Heat-bath dynamics of sequences of 4 letters with forbidden neighbours

Each site of an infinite chain holds one of a, b, c, d. There may be no string ad, bc, cb, da or dd. A configuration's weight has a factor 2 for each b and 2 for each c. At rate 1 each site is redrawn given all the others. Bound the generator's gap Δ in equilibrium.

All bounds are rounded outwards (lower ones down, upper ones up). The percentage width comes from the printed bounds.

Minus the generator is H = Σhᵢ, with projectors hᵢ = 1 − (conditional average over site i). In each context, with a dot for that site, the odds of a:b:c:d are
1:2:2:0 in a·a
1:2:0:0 in a·b b·a
1:0:2:0 in a·c c·a
0:1:1:0 in a·d d·a d·d
1:2:0:1 in b·b
1:0:0:1 in b·c c·b
1:0:2:1 in c·c
Elsewhere its value is forced.
The moves connect all fillings of 3 or more sites, so only constants are invariant.

Path coupling gives Δ ≥ κ if a one-site difference between two copies always heals faster, by κ, than it spreads. The same update rule extends to forbidden configurations, so the copies may pass through those. The difference heals at rate 1, and spreads at the total variation by which it shifts a neighbour's law. When the site beyond is a, b, c, d, that is:
difference | either side | worst total
a/b | 2/5, 1/4, 2/3, 1/2 | 4/3
a/c | 2/5, 2/3, 1/4, 1/2 | 4/3
a/d | 1/5, 1/3, 1/3, 0 | 2/3
b/c | 2/3, 1/2, 1/2, 1 | 2
b/d | 1/2, 1/2, 1, 1/2 | 2
c/d | 1/2, 1, 1/2, 1/2 | 2
So κ = 1 − 2 = −1, which fails.

H² is H plus anticommutators, and only nearby ones can be negative. They obey {hᵢ,hⱼ} ≥ −c(hᵢ + hⱼ), with c the largest canonical correlation below 1 between the two sites, given the rest. The leading cases, one for each nonzero value:
context | joint weights | c²
a··a | [[1,2,2,0], [2,4,0,0], [2,0,4,0], [0,0,0,0]] | (225x − 4)(9x − 4) = 0, x = 4/9
a··b | [[1,2,0,0], [2,4,0,2], [2,0,0,2], [0,0,0,0]] | 360x² − 107x + 2 = 0, x = 0.277
a··d | [[0,1,1,0], [0,2,0,0], [0,0,2,0], [0,0,0,0]] | 2/3
b··b | [[1,2,0,0], [2,4,0,2], [0,0,0,0], [0,2,0,0]] | 144x² − 28x + 1 = 0, x = (7 + √13)/72
b··c | [[1,0,2,0], [2,0,0,2], [0,0,0,0], [0,0,2,0]] | 36x² − 28x + 1 = 0, x = (7 + 2√10)/18
b··d | [[0,1,1,0], [0,2,0,0], [0,0,0,0], [0,1,1,0]] | 1/4
So c ≤ 0.861: H² ≥ (1 − 2c)H has coefficient −0.722 and fails.

The transfer matrix on a, b, c, d is [[1,2,2,0], [1,2,0,1], [1,0,2,1], [0,2,2,0]]. From (x − 2)(x³ − 3x² − 6x + 4) = 0 its top eigenvalue is 4.201, with left vector (1, 1.601, 1.601, 0.7620) and right (1, 0.8004, 0.8004, 0.7620). Unrounded, these give P(aa) = 0.0574, P(ab) = 0.0920, P(ac) = 0.0920, P(ba) = 0.0920, P(bb) = 0.147, P(bd) = 0.0701, P(ca) = 0.0920, P(cc) = 0.147, P(cd) = 0.0701, P(db) = 0.0701, P(dc) = 0.0701, which add up to 1 before rounding.

Upper bounds. A test function Σₓe^(ikx)uₓ gives Δ ≤ f/S, its Dirichlet form over its variance, per site. Below, [w] is 1 where the string w occurs and 0 elsewhere. For u = [b] − [c] at k = 0, f sums probability × rate × |change|² over one direction of each move that contributes: a(b→a)a 0.0273 × 1/5 × 1; a(b→a)b 0.0438 × 1/3 × 1; a(c→a)a 0.0273 × 1/5 × 1; a(c→a)c 0.0438 × 1/3 × 1; a(c→b)a 0.0273 × 2/5 × 4; a(c→b)d 0.0208 × 1/2 × 4; b(b→a)a 0.0438 × 1/3 × 1; b(b→a)b 0.0701 × 1/4 × 1; b(d→b)b 0.0350 × 1/2 × 1; c(c→a)a 0.0438 × 1/3 × 1; c(c→a)c 0.0701 × 1/4 × 1; c(d→c)c 0.0350 × 1/2 × 1; d(c→b)a 0.0208 × 1/2 × 4; d(c→b)d 0.0159 × 1/2 × 4. S is the Fourier sum of the covariances at all distances, and both come from unrounded values. The best few distinct bounds from each length of string, with k the best multiple of π/2 or π/3 for each u:
u | mean | covariance at distance 0, 1, … | k | S | f | Δ ≤
[b] | 0.309 | 0.214, 0.0516, 0.0445 | 0 | 0.4640 | 0.1094 | 0.236
[d] | 0.140 | 0.121, −0.0196, 0.0121 | π | 0.1997 | 0.08759 | 0.439
[b] − [c] | 0 | 0.618, 0.294, 0.140 | 0 | 1.74 | 0.298 | 0.172
[b] − [d] | 0.169 | 0.421, −0.0215, 0.0766 | π | 0.653 | 0.232 | 0.356
[bb] | 0.147 | 0.126, 0.0484, 0.0117 | 0 | 0.2791 | 0.1693 | 0.607
[bd] | 0.0701 | 0.0652, −0.00491, 0.00303 | π | 0.0850 | 0.0622 | 0.732
Optimizing u on 2, 3, 4, 5 sites (7, 20, 56, 158 parameters, 0.2 s) gives Δ ≤ 0.171, 0.146, 0.141, 0.139 at k = 0.

Lower bounds. Let εₘ be the least nonzero level of m consecutive terms with the worst fixed boundary. Terms more than 1 apart commute, so their products are ≥ 0, and ‖h‖ ≤ 1. Squaring the block and adding its translates, as Knabe did, then gives Δ ≥ (mεₘ − 1)/(m − 1), which no length below makes positive. A semidefinite program also finds a γ for which H² − γH splits into positive m-term pieces and positive distant products, so Δ ≥ γ.
m | largest matrix | εₘ ≥ | that boundary | unknowns in the program | γ | seconds
2 | 7 | 0.1396 | b…c | 18 | fails (≈ −0.47) | 0.03
3 | 21 | 0.1026 | b…d | 207 | 0.0584 | 0.1
4 | 57 | 0.0781 | d…d | 1847 | 0.123 | 2
5 | 163 | 0.1216 | b…d | – | not run | 0.1

So 0.123 ≤ Δ ≤ 0.139, a width of 12% of the upper bound.